Ground-state bootstrap of a double well coupled to three harmonic modes

On the whole of ℝ⁴, with ħ = 1, H = ½(p_x² + p_y² + p_z² + p_w²) + V and
  V = (x² − 2)² + 2(y − x/2)² + 2(z − x²/2)² + 0.25(w − x²/2)².
Bound the ground energy E₀ on both sides.

Bounds, including derived ones, are rounded outwards (lower ones down, upper ones up). Widths and growth factors come from the printed numbers, and keep two significant digits.

Expanded, V = 1.5625x⁴ − 2x²z − 0.25x²w − 3.5x² − 2xy + 2y² + 2z² + 0.25w² + 4. The ground state is invariant under (x, y) → (−x, −y). The partial derivatives of V are
  V_x = 6.25x³ − 4xz − 0.5xw − 7x − 2y
  V_y = −2x + 4y
  V_z = −2x² + 4z
  V_w = −0.25x² + 0.5w
Stationarity, ⟨[H, O]⟩ = 0, gives
  O = xp_x: ⟨p_x²⟩ = 6.25⟨x⁴⟩ − 4⟨x²z⟩ − 0.5⟨x²w⟩ − 7⟨x²⟩ − 2⟨xy⟩
  O = yp_y: ⟨p_y²⟩ = −2⟨xy⟩ + 4⟨y²⟩
  O = zp_z: ⟨p_z²⟩ = −2⟨x²z⟩ + 4⟨z²⟩
  O = wp_w: ⟨p_w²⟩ = −0.25⟨x²w⟩ + 0.5⟨w²⟩
  O = p_z: −2⟨x²⟩ + 4⟨z⟩ = 0
  O = p_w: −0.25⟨x²⟩ + 0.5⟨w⟩ = 0
So E₀ = ⟨ε⟩, with ε = 4.6875x⁴ − 5x²z − 0.625x²w − 7x² − 4xy + 4y² + 4z² + 0.5w² + 4.

Every state has ⟨O†O⟩ ≥ 0, and the ground state also has ⟨O†[H, O]⟩ ≥ 0, as O cannot lower its energy. For O = ∂_x + W, with a polynomial W, these are ⟨P⟩ ≥ 0 and ⟨N⟩ ≥ 0, where
  P = xV_x + W² − W_x, N = ½V_xx − 2WV_x + 0.5|∇W|², and likewise in the other variables.

From below:
  O = ∂_x + 0.6x − 0.8y: P₁ = 6.25x⁴ − 4x²z − 0.5x²w − 6.64x² − 2.96xy + 0.64y² − 0.6
  O = ∂_y − 0.8x + 1.8y: P₂ = 0.64x² − 4.88xy + 7.24y² − 1.8
  O = ∂_z + 2z − x²: P₃ = x⁴ − 6x²z + 8z² − 2
  O = ∂_w + 0.7w − 0.4x²: P₄ = 0.16x⁴ − 0.81x²w + 0.99w² − 0.7
  ε − 0.5P₁ − 0.5P₂ − 0.5P₃ − 0.5P₄ = 0.9825x⁴ + 0.03x²w − 4x² − 0.08xy + 0.06y² + 0.005w² + 6.55
This equals 2.15 + Σ vᵀGv, where the positive pivots of G's Gaussian elimination show that it is a sum of squares:
  v = (w, x², 1), G = [0.005, 0.015, 0; 0.015, 0.9825, −2.015; 0, −2.015, 4.4], pivots ≈ 0.0050, 0.94, 0.069
  v = (y, x), G = [0.06, −0.04; −0.04, 0.03], pivots ≈ 0.060, 0.0033
Hence E₀ ≥ 2.15.

Give weight 1 to x and weight 2 to y, z, w and each momentum. Both conditions, for all O up to a total weight, and stationarity, for products of two such O, form a semidefinite program in the moments. Its least and greatest ⟨H⟩ bound E₀, and its duals are checked exactly. The width between the bounds is relative to the zero-point energy, E₀ − min V ≈ 4.53.

constraints | free moments | lower | upper | width | seconds
⟨V⟩ with position moments only | 11 | 0 | none | — | 0.02
weight 2, without ⟨O†[H, O]⟩ ≥ 0 | 8 | 2.52 | none | — | 0.02
weight 2 (10 operators) | 8 | 2.52 | 5.76 | 0.72 | 0.05
weight 3 (18 operators) | 24 | 4.28 | 5.55 | 0.28 | 0.1
weight 4 (54 operators) | 66 | 4.5263 | 4.560 | 0.0074 | 1
weight 5 (90 operators) | 176 | 4.52718 | 4.5325 | 0.0012 | 10

Trial states give E₀ ≤ 4.73 (Hartree product) and E₀ ≤ 4.52745 (26 oscillator states a variable). The bootstrap's upper bound passes the first at weight 4.

With constraints left out at weight 4, each bound's distance from the opposite end of the best interval, [4.52718, 4.52745], grows by the factor in brackets:

restriction | lower | upper
no product of two momenta | 4.509 (×16) | 4.64 (×3.4)
⟨O†O⟩ only without momenta | 3.65 (×760) | 4.609 (×2.5)
no O of weight 4 acts on x | 4.37 (×140) | 5.54 (×31)
no O of weight 4 acts on z | 4.5191 (×7.3) | 4.594 (×2.0)
no O of weight 4 acts on w | 4.5234 (×3.5) | 4.566 (×1.2)

The same constraints bound other means. The further columns are uncertified.

mean of | certified at weight 4 | a loose optimum at weight 2, without ⟨O†[H, O]⟩ ≥ 0 | Hartree product state
z | [0.781, 0.813] | 1.01 | 0.82
w | [0.781, 0.813] | 1.01 | 0.82
x² | [1.563, 1.626] | 2.01 | 1.63
y² | [0.604, 0.630] | 0.68 | 0.63
z² | [0.922, 0.966] | 1.26 | 0.92
w² | [1.345, 1.392] | 1.72 | 1.38
xy | [0.726, 0.769] | 0.90 | 0.76
zw | [0.648, 0.694] | 1.01 | 0.67
y²w² | [0.845, 0.905] | not fixed | 0.86

The covariance of x and y is in [0.726, 0.769], so they are correlated. O = x + 0.2y + 0.06xz + 0.03xw − 0.15x³ has zero mean, ⟨O[H, O]⟩ ≤ 0.1704 and ⟨O²⟩ ≥ 1.1909, so E₁ − E₀ ≤ 0.144 (diagonalization gives 0.068). The harmonic approximation min V + ½Σω, with min V ≈ 0 and ω ≈ 0.68, 1.58, 2, 5.25, gives 4.755, which is provably too high.